H₅⁴⁺ as an even chain of five, lowest π state: a lower bound from the local energy, built term by term

An electron moves around these fixed nuclei, with positions (x, y, z) in bohr:
  1: charge 1 at (0, 0, −16)
  2: charge 1 at (0, 0, −8)
  3: charge 1 at (0, 0, 0)
  4: charge 1 at (0, 0, 8)
  5: charge 1 at (0, 0, 16)
E is the lowest level that is odd in x. In atomic units, without the constant repulsion between the nuclei, H = −∇²/2 + V, where V is the sum over the nuclei of −(charge)/(distance from the nucleus). The lowest such state is χ = x times a positive function, as it has no nodes beyond those that its symmetry forces. Since ∇²χ = 0, ∇²(χf) = χΔf, where Δf = ∇²f + 2∇χ·∇f/χ.
A variational calculation with many Gaussians gives E ≈ −0.4876 (computed). The task is to prove a lower bound without a basis set.

Terms that are alike share a coefficient, and are written as sums:
  Σ is over all the nuclei
  Σ_A is over nuclei 1 and 5
  Σ_B is over nuclei 2 and 4
  Σ_C is over nucleus 3
  Σ_K is over the pairs (1, 2) and (5, 4), 8.0 apart
  Σ_L is over the pairs (2, 3) and (4, 3), 8.0 apart
Inside a sum, a is the electron's distance from the first nucleus and b from the second. So |∇a| = 1 and Δa = 4/a, and c = ∇a·∇b is the cosine of the angle between the directions to the two nuclei. Also r² = x² + y² + z².

The local energy of φ = χ exp(−S) is
  W = Hφ/φ = V + ΔS/2 − |∇S|²/2.
For any state ψ of this symmetry, integration by parts gives ⟨ψ|H − W|ψ⟩ = ∫|∇ψ − ψ∇φ/φ|²/2 ≥ 0, so E ≥ inf W (Barta's inequality). Here S must be finite inside the region. It may have cusps, but no kink across a surface, which would add a delta function to W. W is concave in the coefficients of S, so optimizing them is a convex problem with one constraint for each configuration, and only a few constraints are active. Adding a multiple of f to S changes W at the rate Δf/2 − ∇S·∇f. It can raise the best bound by at most its coefficient times the sum of these rates, weighted by the active constraints' Lagrange multipliers. Limits are for ε → 0⁺. Where W diverges, the constraint is that its leading coefficient is not negative, and the rates are those of that coefficient. The rates use the printed coefficients. Multipliers and optimized values are only computed. The multipliers add up to 1, apart from those where W diverges, and negligible ones are left out. “Proved” means that W ≥ the bound was verified for all configurations by interval arithmetic on boxes, with 1/r as a coordinate far away, and with each pole bounded through its coefficient. Proved bounds are rounded down, and the gaps and their percentages come from the bounds and E as printed.

Start with S = α Σ_A(a) + β Σ_B(a) + γ Σ_C(a), a product of orbitals on all the nuclei. W's poles at the nuclei must not be negative, so α ≥ 1/2, β ≥ 1/2 and γ ≥ 1/2. But far away all the ∇a are parallel, so |∇S|² tends to at least 25/4, and the best bound is only −25/8. S needs each cusp only near its own nucleus.

Each new term comes from a scan of simple ones, with additive constants sized from the variational calculation. Every candidate in turn is added, with all the coefficients roughly optimized, and one is picked by how close its bound comes to the computed E, with a penalty for a long formula. The other candidates shown are sampled afterwards, favouring those that gain, but leaving out any that beat it or nearly tie. Pairs of the candidates shown are tried too, though some may be skipped. A pair is kept only if it looks clearly better than those tried that include the term picked and have no tiny coefficient. The search also tries dropping a term that it added earlier, or changing any additive constant in it. These tries are reported only when they are adopted.

Round 1. About 160 candidates are tried for a term δf, including these:
  f = ln(Σ(exp(−0.4a))), for which, with m for the sum, ∇m = Σ((−0.4 exp(−0.4a))∇a), Δm = Σ((0.16 − 1.6/a) exp(−0.4a)) and Δf = Δm/m − |∇m|²/m².
  f = Σ_K(ln(20 + ab)), Δf = Σ_K(4a/(b(20 + ab)) + 4b/(a(20 + ab)) + 2c/(20 + ab) − a²/(20 + ab)² − b²/(20 + ab)² − 2abc/(20 + ab)²).
  f = Σ_L((a − b)²/(a + b)²), Δf = Σ_L(8(a − b)/(a(a + b)²) − 8(a − b)/(b(a + b)²) + 4(1 − c)/(a + b)² − 8(a − b)²/(a(a + b)³) − 8(a − b)²/(b(a + b)³) + 12(1 + c)(a − b)²/(a + b)⁴).
  f = Σ_K(ln(a² + b²)), Δf = Σ_K(20/(a² + b²) − 4a²/(a² + b²)² − 4b²/(a² + b²)² − 8abc/(a² + b²)²).
  f = Σ_A(ln(3 + a)), Δf = Σ_A(4/(a(3 + a)) − 1/(3 + a)²).
  f = Σ_L(b/(1 + a)), Δf = Σ_L(4/(b(1 + a)) − 4b/(a(1 + a)²) − 2c/(1 + a)² + 2b/(1 + a)³).
  f = Σ_L(ln(a² + b²)), Δf = Σ_L(20/(a² + b²) − 4a²/(a² + b²)² − 4b²/(a² + b²)² − 8abc/(a² + b²)²).
With all the coefficients optimized again:
  f | best δ | bound
  ln(Σ(exp(−0.4a))) | −1.2 | −0.497
  Σ_K(ln(20 + ab)) | 5.7 | −0.559
  Σ_L((a − b)²/(a + b)²) | −1.5 | −0.661
  Σ_K(ln(a² + b²)) | no gain (meaning under about 1% of what is left to gain)
  Σ_A(ln(3 + a)) | 10 | −0.757
  Σ_L(b/(1 + a)) | −0.75 | −0.761
  Σ_L(ln(a² + b²)) | no gain
Keep ln(Σ(exp(−0.4a))), so that S = α Σ_A(a) + β Σ_B(a) + γ Σ_C(a) + δ ln(Σ(exp(−0.4a))).
With δ = −1.25, γ = 0.04, β = 0.07 and α = 0.085, E ≥ −0.4975 is proved, which leaves a gap of 0.0099 to the computed E.
At the optimum, the active constraints are:
  (1) (3.2, 0, 1.5), 3.5 from nucleus 3: multiplier 0.91
  (2) (0, 0, 19.5), 3.5 from nucleus 5: multiplier 0.05
  (3) (0, 0, 10), 2.0 from nucleus 4: multiplier 0.04
  (4) (ε, 0, 0), on nucleus 3: εW → 2γ − 0.737δ − 1 (to three digits), multiplier 0.0051

Round 2. About 150 candidates are tried for a term ηf, including these:
  f = ln(Σ_A(exp(−0.6a)) + Σ_B(exp(−0.6a)) + 2 Σ_C(exp(−0.6a))).
  f = ln(Σ_A(exp(−a)) + 0.5 Σ_B(exp(−a)) + Σ_C(exp(−a))).
  f = ln(Σ_A(exp(−0.5a)) + Σ_B(exp(−0.5a)) + 0.5 Σ_C(exp(−0.5a))).
  f = Σ_L(ab/(3 + a + b)), Δf = Σ_L(4a/(b(3 + a + b)) + 4b/(a(3 + a + b)) + 2c/(3 + a + b) − 2a(3 + c)/(3 + a + b)² − 2b(3 + c)/(3 + a + b)² + 4ab(1 + c)/(3 + a + b)³).
  f = Σ_L(1/(a² + b²)), Δf = Σ_L(−20/(a² + b²)² + 8a²/(a² + b²)³ + 8b²/(a² + b²)³ + 16abc/(a² + b²)³).
  f = ln(Σ_A(exp(−a)) + 0.7 Σ_B(exp(−a)) + Σ_C(exp(−a))).
With all the coefficients optimized again:
  f | rates at (1), (2), (3), (4) | weighted sum | best η | bound
  ln(Σ_A(exp(−0.6a)) + Σ_B(exp(−0.6a)) + 2 Σ_C(exp(−0.6a))) | −0.011, 0.17, −0.25, −1.2 | −0.018 | −0.13 | −0.4958
  ln(Σ_A(exp(−a)) + 0.5 Σ_B(exp(−a)) + Σ_C(exp(−a))) | −0.034, 0.28, −0.43, −2.0 | −0.044 | −0.033 | −0.4959
  ln(Σ_A(exp(−0.5a)) + Σ_B(exp(−0.5a)) + 0.5 Σ_C(exp(−0.5a))) | 0.017, 0.14, −0.21, −0.93 | 0.0093 | 0.53 | −0.4929
  Σ_L(ab/(3 + a + b)) | −0.00099, −0.75, 0.066, 2.9 | −0.021 | −0.013 | −0.4969
  Σ_L(1/(a² + b²)) | 0.00026, 0.00025, 0.00088, 0 | 0.00028 | 0.78 | −0.4969
  ln(Σ_A(exp(−a)) + 0.7 Σ_B(exp(−a)) + Σ_C(exp(−a))) | −0.030, 0.28, −0.44, −2.0 | −0.041 | −0.027 | −0.4963
Keep ln(Σ_A(exp(−0.5a)) + Σ_B(exp(−0.5a)) + 0.5 Σ_C(exp(−0.5a))), so that S = α Σ_A(a) + β Σ_B(a) + γ Σ_C(a) + δ ln(Σ(exp(−0.4a))) + η ln(Σ_A(exp(−0.5a)) + Σ_B(exp(−0.5a)) + 0.5 Σ_C(exp(−0.5a))).
With η = 0.53, δ = −1.944, γ = 0.03, β = 0.068 and α = 0.084, E ≥ −0.493 is proved, which leaves a gap of 0.0054.
At the optimum, the active constraints are:
  (1) (3.5, 0, 4), 5.3 from nuclei 3 and 4: multiplier 0.47
  (2) (3.6, 0, 0), 3.6 from nucleus 3: multiplier 0.46
  (3) (0.4, 0, 9.7), 1.7 from nucleus 4: multiplier 0.04
  (4) (0, 0, 19.6), 3.6 from nucleus 5: multiplier 0.03
  (5) (ε, 0, 0), on nucleus 3: εW → 2γ − 0.737δ − 0.931η − 1 (to three digits), multiplier 0.02

Round 3. About 140 candidates are tried for a term ζf, including these:
  f = ln(Σ(exp(−a))), for which, with m for the sum, ∇m = Σ((−exp(−a))∇a), Δm = Σ((1 − 4/a) exp(−a)) and Δf = Δm/m − |∇m|²/m².
  f = ln(Σ_A(exp(−0.25a)) + Σ_B(exp(−0.25a)) + 2 Σ_C(exp(−0.25a))).
  f = Σ_K(ln(20 + (a − b)²)), Δf = Σ_K(8(a − b)/(a(20 + (a − b)²)) − 8(a − b)/(b(20 + (a − b)²)) + 4(1 − c)/(20 + (a − b)²) + 8(a − b)²(c − 1)/(20 + (a − b)²)²).
  f = Σ_K(ln(a² + b²)).
With all the coefficients optimized again:
  f | rates at (1), (2), (3), (4), (5) | weighted sum | best ζ | bound
  ln(Σ(exp(−a))) | 0.20, 0.026, −0.60, 0.29, −2.0 | 0.051 | 0.011 | −0.4926
  ln(Σ_A(exp(−0.25a)) + Σ_B(exp(−0.25a)) + 2 Σ_C(exp(−0.25a))) | 0.00437, 0.0127, −0.103, 0.0876, −0.433 | −0.0023 | −0.62 | −0.4922
  Σ_K(ln(20 + (a − b)²)) | −0.0095, 0.00094, 0.034, −0.076, 0 | −0.0050 | −0.31 | −0.4920
  Σ_K(ln(a² + b²)) | 0.0087, −0.011, 0.27, −0.18, 0 | 0.0044 | 0.039 | −0.4928
Keep Σ_K(ln(20 + (a − b)²)), so that S = α Σ_A(a) + β Σ_B(a) + γ Σ_C(a) + δ ln(Σ(exp(−0.4a))) + η ln(Σ_A(exp(−0.5a)) + Σ_B(exp(−0.5a)) + 0.5 Σ_C(exp(−0.5a))) + ζ Σ_K(ln(20 + (a − b)²)).
With ζ = −0.3, η = 0.57, δ = −1.972, γ = 0.039, β = −0.006 and α = 0.1775, E ≥ −0.4922 is proved, which leaves a gap of 0.0046.
At the optimum, the active constraints are:
  (1) (3.8, 0, 0), 3.8 from nucleus 3: multiplier 0.5
  (2) (3, 0, 4.1), 4.9 from nucleus 4: multiplier 0.38
  (3) (1.8, 0, 10), 2.7 from nucleus 4: multiplier 0.09
  (4) (0, 0, 23.7), 7.7 from nucleus 5: multiplier 0.03
  (5) (ε, 0, 0), on nucleus 3: εW → 2γ − 0.737δ − 0.931η − 1 (to three digits), multiplier 0.024

Round 4. About 140 candidates are tried for a term κf, including these:
  f = Σ_K((a − b)²/(a + b)²), Δf = Σ_K(8(a − b)/(a(a + b)²) − 8(a − b)/(b(a + b)²) + 4(1 − c)/(a + b)² − 8(a − b)²/(a(a + b)³) − 8(a − b)²/(b(a + b)³) + 12(1 + c)(a − b)²/(a + b)⁴).
  f = Σ_K(ab/(a + b)), Δf = Σ_K(4a/(b(a + b)) + 4b/(a(a + b)) + 2c/(a + b) − 2a(3 + c)/(a + b)² − 2b(3 + c)/(a + b)² + 4ab(1 + c)/(a + b)³).
  f = Σ_K(ab/(10 + a + b)), Δf = Σ_K(4a/(b(10 + a + b)) + 4b/(a(10 + a + b)) + 2c/(10 + a + b) − 2a(3 + c)/(10 + a + b)² − 2b(3 + c)/(10 + a + b)² + 4ab(1 + c)/(10 + a + b)³).
  f = Σ_C(ln(5 + a²)), Δf = Σ_C(10/(5 + a²) − 4a²/(5 + a²)²).
  f = ln(Σ_A(exp(−a)) + 0.5 Σ_B(exp(−a)) + Σ_C(exp(−a))).
  f = Σ_K((a − b)³), Δf = Σ_K(−12a²/b + 48a + 12b²/a − 48b − 12ac + 12bc).
  f = ln(Σ(exp(−0.25a))), for which, with m for the sum, ∇m = Σ((−0.25 exp(−0.25a))∇a), Δm = Σ((0.0625 − 1/a) exp(−0.25a)) and Δf = Δm/m − |∇m|²/m².
With all the coefficients optimized again:
  f | rates at (1), (2), (3), (4), (5) | weighted sum | best κ | bound
  Σ_K((a − b)²/(a + b)²) | 0.0046, −0.0043, 0.044, 0.013, 0 | 0.0050 | no gain
  Σ_K(ab/(a + b)) | −0.032, 0.098, −0.071, −0.79, 0 | −0.0089 | −0.0095 | −0.4920
  Σ_K(ab/(10 + a + b)) | −0.020, 0.084, −0.057, −0.73, 0 | −0.0051 | −0.11 | −0.4919
  Σ_C(ln(5 + a²)) | −0.048, 0.00013, −0.048, −0.069, 0 | −0.030 | −0.029 | −0.4917
  ln(Σ_A(exp(−a)) + 0.5 Σ_B(exp(−a)) + Σ_C(exp(−a))) | 0.061, 0.17, −0.17, 0.63, −2.0 | 0.051 | 0.021 | −0.4914
  Σ_K((a − b)³) | 5.9, −13, 40, 23, 0 | 2.3 | 0.00010 | −0.4919
  ln(Σ(exp(−0.25a))) | 0.024, −0.014, −0.046, 0.16, −0.38 | −0.0018 | −0.12 | −0.4919
Keep ln(Σ_A(exp(−a)) + 0.5 Σ_B(exp(−a)) + Σ_C(exp(−a))), so that S = α Σ_A(a) + β Σ_B(a) + γ Σ_C(a) + δ ln(Σ(exp(−0.4a))) + η ln(Σ_A(exp(−0.5a)) + Σ_B(exp(−0.5a)) + 0.5 Σ_C(exp(−0.5a))) + ζ Σ_K(ln(20 + (a − b)²)) + κ ln(Σ_A(exp(−a)) + 0.5 Σ_B(exp(−a)) + Σ_C(exp(−a))).
With κ = 0.02, ζ = −0.4, η = 0.77, δ = −2.294, γ = 0.033, β = −0.0285 and α = 0.202, E ≥ −0.4916 is proved, which leaves a gap of 0.0040.
At the optimum, the active constraints are:
  (1) (3.8, 0, 0), 3.8 from nucleus 3: multiplier 0.65
  (2) (3.2, 0, 5), 4.4 from nucleus 4: multiplier 0.25
  (3) (2.6, 0, 9.5), 3.0 from nucleus 4: multiplier 0.09
  (4) (0, 0, 24.2), 8.2 from nucleus 5: multiplier 0.01
  (5) (ε, 0, 0), on nucleus 3: εW → 2γ − 0.737δ − 0.931η − 2κ − 1 (to three digits), multiplier 0.023
  (6) (ε, 0, 8), on nucleus 4: εW → 2β − 0.739δ − 0.973η − 0.381ζ − 2κ − 1 (to three digits), multiplier 0.0072

Round 5. About 120 candidates are tried for a term νf, including these:
  f = ln(Σ_A(exp(−0.6a)) + 2 Σ_B(exp(−0.6a)) + Σ_C(exp(−0.6a))).
  f = Σ_C(√(5 + a²)), Δf = Σ_C(5/√(5 + a²) − a²/((5 + a²)√(5 + a²))).
  f = ln(Σ_A(exp(−0.5a)) + 2 Σ_B(exp(−0.5a)) + Σ_C(exp(−0.5a))).
  f = ln(0.5 Σ_A(exp(−0.5a)) + Σ_B(exp(−0.5a)) + Σ_C(exp(−0.5a))).
The rates are left out, because not all their weighted sums are reliable.
With all the coefficients optimized again:
  f | best ν | bound
  ln(Σ_A(exp(−0.6a)) + 2 Σ_B(exp(−0.6a)) + Σ_C(exp(−0.6a))) | −0.16 | −0.4908
  Σ_C(√(5 + a²)) | no gain
  ln(Σ_A(exp(−0.5a)) + 2 Σ_B(exp(−0.5a)) + Σ_C(exp(−0.5a))) | −1.3 | −0.4906
  ln(0.5 Σ_A(exp(−0.5a)) + Σ_B(exp(−0.5a)) + Σ_C(exp(−0.5a))) | −0.34 | −0.4907
Keep ln(Σ_A(exp(−0.5a)) + 2 Σ_B(exp(−0.5a)) + Σ_C(exp(−0.5a))), so that S = α Σ_A(a) + β Σ_B(a) + γ Σ_C(a) + δ ln(Σ(exp(−0.4a))) + η ln(Σ_A(exp(−0.5a)) + Σ_B(exp(−0.5a)) + 0.5 Σ_C(exp(−0.5a))) + ζ Σ_K(ln(20 + (a − b)²)) + κ ln(Σ_A(exp(−a)) + 0.5 Σ_B(exp(−a)) + Σ_C(exp(−a))) + ν ln(Σ_A(exp(−0.5a)) + 2 Σ_B(exp(−0.5a)) + Σ_C(exp(−0.5a))).
With ν = −1.3, κ = 0.024, ζ = −0.3, η = 2.06, δ = −2.26, γ = 0.045, β = −0.0035 and α = 0.165, E ≥ −0.4907 is proved, which leaves a gap of 0.0031.

In all, S = 0.165 Σ_A(a) − 0.0035 Σ_B(a) + 0.045 Σ_C(a) − 2.26 ln(Σ(exp(−0.4a))) + 2.06 ln(Σ_A(exp(−0.5a)) + Σ_B(exp(−0.5a)) + 0.5 Σ_C(exp(−0.5a))) − 0.3 Σ_K(ln(20 + (a − b)²)) + 0.024 ln(Σ_A(exp(−a)) + 0.5 Σ_B(exp(−a)) + Σ_C(exp(−a))) − 1.3 ln(Σ_A(exp(−0.5a)) + 2 Σ_B(exp(−0.5a)) + Σ_C(exp(−0.5a)))
gives E ≥ −0.4907. The gap is 0.64% of the binding energy, −E.